Free energy of the Ising model with couplings of both signs on the maple-leaf lattice with two types of bond

The infinite maple-leaf lattice has sites A to F in each cell (x,y). With a bare letter meaning cell 0, the bonds of type 1 are the translates of A–B, A–C, A–F(0,−1), B–C, B–E(−1,0), C–D, D–E, D–F and E–F; those of type 2 are the translates of A–D, A–E(0,−1), B–D(−1,0), B–F(0,−1), C–E(−1,0) and C–F. Each site has a spin + or −, and δᵢⱼ is 1 for equal spins and 0 otherwise. The Boltzmann weight has a factor (11/10)^δᵢⱼ for each bond of type 1 and (2/5)^δᵢⱼ for each bond of type 2. Up to a shift of the energy's zero, that is H = −ΣJσᵢσⱼ with βJ₁ = 0.048 and βJ₂ = −0.458. Z sums these weights on a box of N sites with free boundaries. Bound p = lim (ln Z)/N, which is −βf per site.

Bounds are rounded outwards (lower ones down, upper ones up). Gaps and percentages come from the printed numbers.

The best product state found is uniform. By Gibbs–Bogoliubov, p is at least any state's entropy plus its mean log weight, here ln 2 + (3/4) ln(11/10) + (1/2) ln(2/5), so p ≥ 0.3064.

Order the sites by y, then x, then letter, and write the weight as a product of one factor W per site, which depends on that site and on a few earlier ones, its shield. Summing over the last site turns its W into a number R(shield), and so on backwards, so each site multiplies Z by between min R and max R. Moving a positive factor from some sites in one W to their translates in another leaves p unchanged, and can make R more even. Each site is numbered 0, and its shield 1, 2, … is the first k of its list, but always includes those before the semicolon, with which it interacts.
A: F(0,−1), E(0,−1); F(1,−1), E(−1,0), D(−1,0), E(1,−1), F(2,−1), F(−1,0), E(2,−1), E(−2,0)
B: A, E(−1,0), D(−1,0), F(0,−1); F(1,−1), F(−1,0), E(1,−1), F(2,−1), E(−2,0), E(2,−1)
C: B, A, E(−1,0); F(1,−1), F(−1,0), E(1,−1), F(2,−1), E(−2,0), E(2,−1), F(−2,0)
D: C, A; F(1,−1), E(1,−1), F(2,−1), E(−1,0), F(−1,0), E(2,−1), F(3,−1), E(−2,0)
E: D; C, F(1,−1), E(1,−1), F(2,−1), E(−1,0), F(−1,0), E(2,−1), F(3,−1), E(−2,0)
F: E, D, C; E(−1,0), F(−1,0), E(−2,0), E(1,−1), F(2,−1), F(−2,0), F(1,−1)
Shield states are listed up to reversing all spins.

With nothing moved, only the sites that interact with site 0 matter.
A: W = (11/10)^δ₀₁ · (2/5)^δ₀₂, so R(++) = 11/25 + 1 = 36/25, R(+−) = 11/10 + 2/5 = 3/2.
B: W = (11/10)^(δ₀₁ + δ₀₂) · (2/5)^(δ₀₃ + δ₀₄), so R(++++) = 121/625 + 1 = 746/625, R(+++−) = R(++−+) = 121/250 + 2/5 = 221/250, R(++−−) = 121/100 + 4/25 = 137/100, R(+−++) = R(+−−−) = 22/125 + 11/10 = 319/250, R(+−+−) = R(+−−+) = 2×11/25 = 22/25.
C: W = (11/10)^(δ₀₁ + δ₀₂) · (2/5)^δ₀₃, so R(+++) = 121/250 + 1 = 371/250, R(++−) = 121/100 + 2/5 = 161/100, R(+−+) = R(+−−) = 11/25 + 11/10 = 77/50.
D: W = (11/10)^δ₀₁ · (2/5)^δ₀₂, so R(++) = 11/25 + 1 = 36/25, R(+−) = 11/10 + 2/5 = 3/2.
E: W = (11/10)^δ₀₁, and R = 11/10 + 1 = 21/10 always.
F: W = (11/10)^(δ₀₁ + δ₀₂) · (2/5)^δ₀₃, so R(+++) = 121/250 + 1 = 371/250, R(++−) = 121/100 + 2/5 = 161/100, R(+−+) = R(+−−) = 11/25 + 11/10 = 77/50.
Hence 36/25 × 22/25 × 371/250 × 36/25 × 21/10 × 371/250 ≤ e^(6p) ≤ 3/2 × 137/100 × 161/100 × 3/2 × 21/10 × 161/100, and 0.355 ≤ p ≤ 0.471.

At k = 1, move factors from 1,2 of A to 0,1 of F; 1,3 of C to 0,2 of B; 2,3 of F to 0,1 of D and 2,3 of C to 1,2 of B.
A: W = (11/10)^δ₀₁ · (2/5)^δ₀₂ · (21/20)^δ₁₂, so R(++) = 231/500 + 21/20 = 189/125, R(+−) = 11/10 + 2/5 = 3/2.
B: W = (11/10)^(δ₀₁ + δ₀₂) · (2/5)^(δ₀₃ + δ₀₄) · (20/21)^(δ₀₂ + δ₁₂), so R(++++) = 0.176 + 0.952 = 1.128, R(+++−) = R(++−+) = 0.4390 + 0.3810 = 0.8200, R(++−−) = 1.098 + 0.152 = 1.250, R(+−++) = 0.176 + 1.048 = 1.224, R(+−+−) = R(+−−+) = 0.4400 + 0.4190 = 0.8590, R(+−−−) = 1.100 + 0.168 = 1.268.
C: W = (11/10)^(δ₀₁ + δ₀₂) · (2/5)^δ₀₃ · (21/20)^(δ₁₃ + δ₂₃), so R(+++) = 0.5336 + 1.1025 ≈ 1.636, R(++−) = 1.210 + 0.400 = 1.610, R(+−+) = R(+−−) = 0.462 + 1.155 = 1.617.
D: W = (11/10)^δ₀₁ · (2/5)^δ₀₂ · (19/20)^δ₀₁, so R(++) = 209/500 + 1 = 709/500, R(+−) = 209/200 + 2/5 = 289/200.
E: W = (11/10)^δ₀₁, and R = 11/10 + 1 = 21/10 always.
F: W = (11/10)^(δ₀₁ + δ₀₂) · (2/5)^δ₀₃ · (20/21)^δ₀₁ · (20/19)^δ₂₃, so R(+++) = 0.485 + 1.053 = 1.538, R(++−) = 1.152 + 0.400 = 1.552, R(+−+) = 0.419 + 1.100 = 1.519, R(+−−) = 1.103 + 0.463 = 1.566.
Hence, rounding outwards, 3/2 × 0.8199 × 1.610 × 709/500 × 21/10 × 1.519 ≤ e^(6p) ≤ 189/125 × 1.268 × 1.637 × 289/200 × 21/10 × 1.566, and 0.365 ≤ p ≤ 0.451.

Next, arbitrary moved factors are optimized for each side separately, the lower one by a local search. The upper bound is then the Markov entropy decomposition, which replaces the entropy per site by that of a site given its shield. Gaps are relative to Δ = p − 0.3065, the gain over uniformly random states, which is 0.103 at the midpoint of the best bounds.
k | shield states | p ≥ | p ≤ | gap/Δ | time
1 | 21 | 0.371 | 0.442 | 69% | 0.09 s
2 | 22 | 0.373 | 0.440 | 65% | 0.09 s
3 | 28 | 0.399 | 0.418 | 18% | 0.1 s
4 | 48 | 0.4071 | 0.4126 | 5.3% | 0.1 s
6 | 192 | 0.40983 | 0.41001 | 0.17% | 0.2 s
8 | 768 | 0.409915 | 0.409931 | 0.016% | 0.9 s
10 | 3,072 | 0.4099223 | 0.4099237 | 0.0014% | 15 s

The Bethe approximation, 0.40966, lies 0.25% of Δ below the best lower bound. At k = 6, the upper bound is 0.471 with nothing moved, no better with one-site factors, 0.41007 with pairs, no better with triples and 0.41001 with four-site factors, as with all factors.

The local distribution that attains the k = 10 upper bound has, uncertified, ⟨δᵢⱼ⟩ = 0.513 on type 1 and ⟨δᵢⱼ⟩ = 0.280 on type 2, against 0.500 and 0.500 in the product state. With the weight (2/5)^(δᵢⱼ) changed to w^(δᵢⱼ), w = 80/201 gives p ≤ 0.4085279 and w = 201/500 gives p ≤ 0.4113252. As p is convex in ln w, with slope ⟨δᵢⱼ⟩ on type 2, chords to p ≥ 0.4099223 prove 0.2795 ≤ ⟨δᵢⱼ⟩ ≤ 0.2813, averaged over bonds of type 2.